A correlation in the three-state Potts model with couplings of both signs on the Lieb lattice with two types of bond

The infinite Lieb lattice has sites A, B and C in each cell (x,y). With a bare letter meaning cell 0, the bonds of type 1 are the translates of A–B and A–C; those of type 2 are the translates of A–B(−1,0) and A–C(0,−1). Each site has one of the colours a, b, c, and δᵢⱼ is 1 for equal colours and 0 otherwise. The Boltzmann weight has a factor (1/6)^δᵢⱼ for each bond of type 1 and 2^δᵢⱼ for each bond of type 2. Bound ⟨δᵢⱼ⟩ on sites A and B, averaged over the lattice's symmetries, in any periodic Gibbs state.

Bounds are rounded outwards (lower ones down, upper ones up), and the gaps between them come from the printed numbers.

Averaging over lattice symmetries and permuting the colours keeps a state Gibbs. In a Gibbs state any finite set of free sites has Boltzmann probabilities given its boundary (the Dobrushin–Lanford–Ruelle equations), but the boundary's distribution is unknown. So any quantity's average lies between its least and greatest conditional mean, and terms that average to zero by symmetry may be added to it first. The tables give these conditional means, with one boundary state for each distinct row of means, and in each ⟨X⟩ is the wanted average.

Let site 0 = B be free, with the boundary 1 = A, 2 = A(1,0). Take X = δ₀₁.
boundary | odds a:b:c | X
aa | 1:3:3 | 1/7
ab | 1:12:6 | 1/19
X is least at ab, so ⟨X⟩ ≥ 1/19. X is greatest at aa, so ⟨X⟩ ≤ 1/7.

Let sites 0 = A and 1 = B be free, with the boundary 2 = C, 3 = B(−1,0), 4 = C(0,−1), 5 = A(1,0). Take X = δ₀₁, Y = δ₀₂, V = δ₀₃ and W = δ₁₅. By symmetry ⟨X⟩ = ⟨Y⟩ and ⟨V⟩ = ⟨W⟩.
boundary | odds aa:ab:ac:ba:bb:bc:ca:cb:cc | X | Y | V | W | X + (1/10)(X − Y) | X − (5/44)(X − Y) − (1/101)(V − W)
aaaa | 4:12:12:36:3:18:36:18:3 | 5/71 | 14/71 | 14/71 | 38/71 | 41/710 | 0.088
aaab | 2:24:12:18:6:18:18:36:3 | 11/137 | 38/137 | 38/137 | 66/137 | 0.061 | 0.10471
aaba | 2:6:6:72:6:36:36:18:3 | 11/185 | 14/185 | 14/185 | 22/37 | 0.058 | 0.066
aabb | 1:12:6:36:12:36:18:36:3 | 1/10 | 19/160 | 19/160 | 3/8 | 0.098 | 0.1047
aabc | 1:6:12:36:6:72:18:18:6 | 13/175 | 19/175 | 19/175 | 18/35 | 0.071 | 0.082
abaa | 2:6:6:72:6:36:36:18:3 | 11/185 | 14/185 | 114/185 | 22/37 | 0.058 | 0.061
abab | 1:12:6:36:12:36:18:36:3 | 1/10 | 19/160 | 21/40 | 3/8 | 0.098 | 0.101
abac | 1:6:12:36:6:72:18:18:6 | 13/175 | 19/175 | 114/175 | 18/35 | 0.071 | 0.077
abba | 1:3:3:144:12:72:36:18:3 | 4/73 | 7/292 | 57/73 | 181/292 | 0.058 | 0.050
abbb | 1:12:6:144:48:144:36:72:6 | 55/469 | 19/469 | 48/67 | 132/469 | 0.125 | 0.104
abbc | 1:6:12:144:24:288:36:36:12 | 37/559 | 19/559 | 456/559 | 24/43 | 0.069 | 0.060
abca | 1:3:3:72:6:36:72:36:6 | 13/235 | 7/235 | 114/235 | 29/47 | 0.058 | 0.054
abcb | 1:12:6:72:24:72:72:144:12 | 37/415 | 19/415 | 168/415 | 36/83 | 0.093 | 0.085
abcc | 1:6:12:72:12:144:72:72:24 | 37/415 | 19/415 | 228/415 | 36/83 | 0.093 | 0.083
X + (1/10)(X − Y) is least at aaaa, so ⟨X⟩ ≥ 41/710. X − (5/44)(X − Y) − (1/101)(V − W) is greatest at aaab, so ⟨X⟩ ≤ 0.1048.

Let sites 0 = A, 1 = B and 2 = C be free, with the boundary 3 = B(−1,0), 4 = C(0,−1), 5 = A(1,0), 6 = A(0,1). Take X = (δ₀₁ + δ₀₂)/2, Y = (δ₀₃ + δ₀₄)/2 and V = (δ₁₅ + δ₂₆)/2. By symmetry ⟨Y⟩ = ⟨V⟩.
boundary | X | Y | V | X + (1/109)(Y − V) | X − (1/16)(Y − V)
aaaa | 25/251 | 392/753 | 284/753 | 0.101 | 0.091
aaab | 0.088 | 56/89 | 0.439 | 0.090 | 0.076
aabb | 41/667 | 0.722 | 0.584 | 0.063 | 0.053
aabc | 16/247 | 19/26 | 43/76 | 0.066 | 0.054
abaa | 0.0766 | 0.3776 | 148/295 | 0.075 | 0.084
abab | 41/475 | 28/75 | 128/285 | 0.086 | 173/1900
abac | 29/380 | 33/80 | 153/304 | 0.075 | 0.082
abcc | 13/205 | 361/820 | 47/82 | 51/820 | 0.072
X + (1/109)(Y − V) is least at abcc, so ⟨X⟩ ≥ 51/820. X − (1/16)(Y − V) is greatest at abab, so ⟨X⟩ ≤ 173/1900.

Using every such identity gives a linear program for the boundary states' probabilities. Each row below adds one set of free sites, which replaces any that it contains. Gaps are relative to |⟨δᵢⱼ⟩ − 1/3|, the distance from random states, which is 0.257 at the last row's midpoint.
region added | unknowns | ⟨δᵢⱼ⟩ ≥ | ⟨δᵢⱼ⟩ ≤ | gap | time
each single site | 12 | 0.052 | 0.143 | 35% | 0.01 s
A, B | 14 | 0.057 | 0.098 | 16% | <0.01 s
B(−1,0), A | 28 | 0.061 | 0.093 | 12% | 0.02 s
A, B, C | 24 | 0.062 | 0.089 | 11% | 0.01 s
B(−1,0), A, B | 24 | 0.064 | 0.088 | 9.3% | 0.02 s
B(−1,0), A, B, C | 14 | 0.064 | 0.083 | 7.4% | 0.01 s
C(0,−1), B(−1,0), A, B, C | 10 | 0.064 | 0.082 | 7.0% | <0.01 s
A, B, C, A(0,1), B(0,1), C(0,1) | 132 | 0.0735 | 0.0789 | 2.1% | 0.7 s
B(−1,0), A, B, C, A(0,1), B(0,1), C(0,1) | 132 | 0.0746 | 0.0786 | 1.6% | 2 s

In row 7, the range is [0.064, 0.086] from one region and its own symmetries alone, the same with identities between single sites and [0.064, 0.082] with those between pairs. The largest shifts, in total variation, that each neighbour alone can cause in a site's distribution sum to as much as 2×2/3 + 2×18/55 ≈ 1.99, so Dobrushin's criterion does not apply. With the weight (1/6)^(δᵢⱼ) changed to w^(δᵢⱼ), row 7 gives [0.019, 0.027] at w = 1/20, [0.038, 0.051] at w = 1/10, [0.095, 0.117] at w = 1/4 and [0.149, 0.172] at w = 2/5.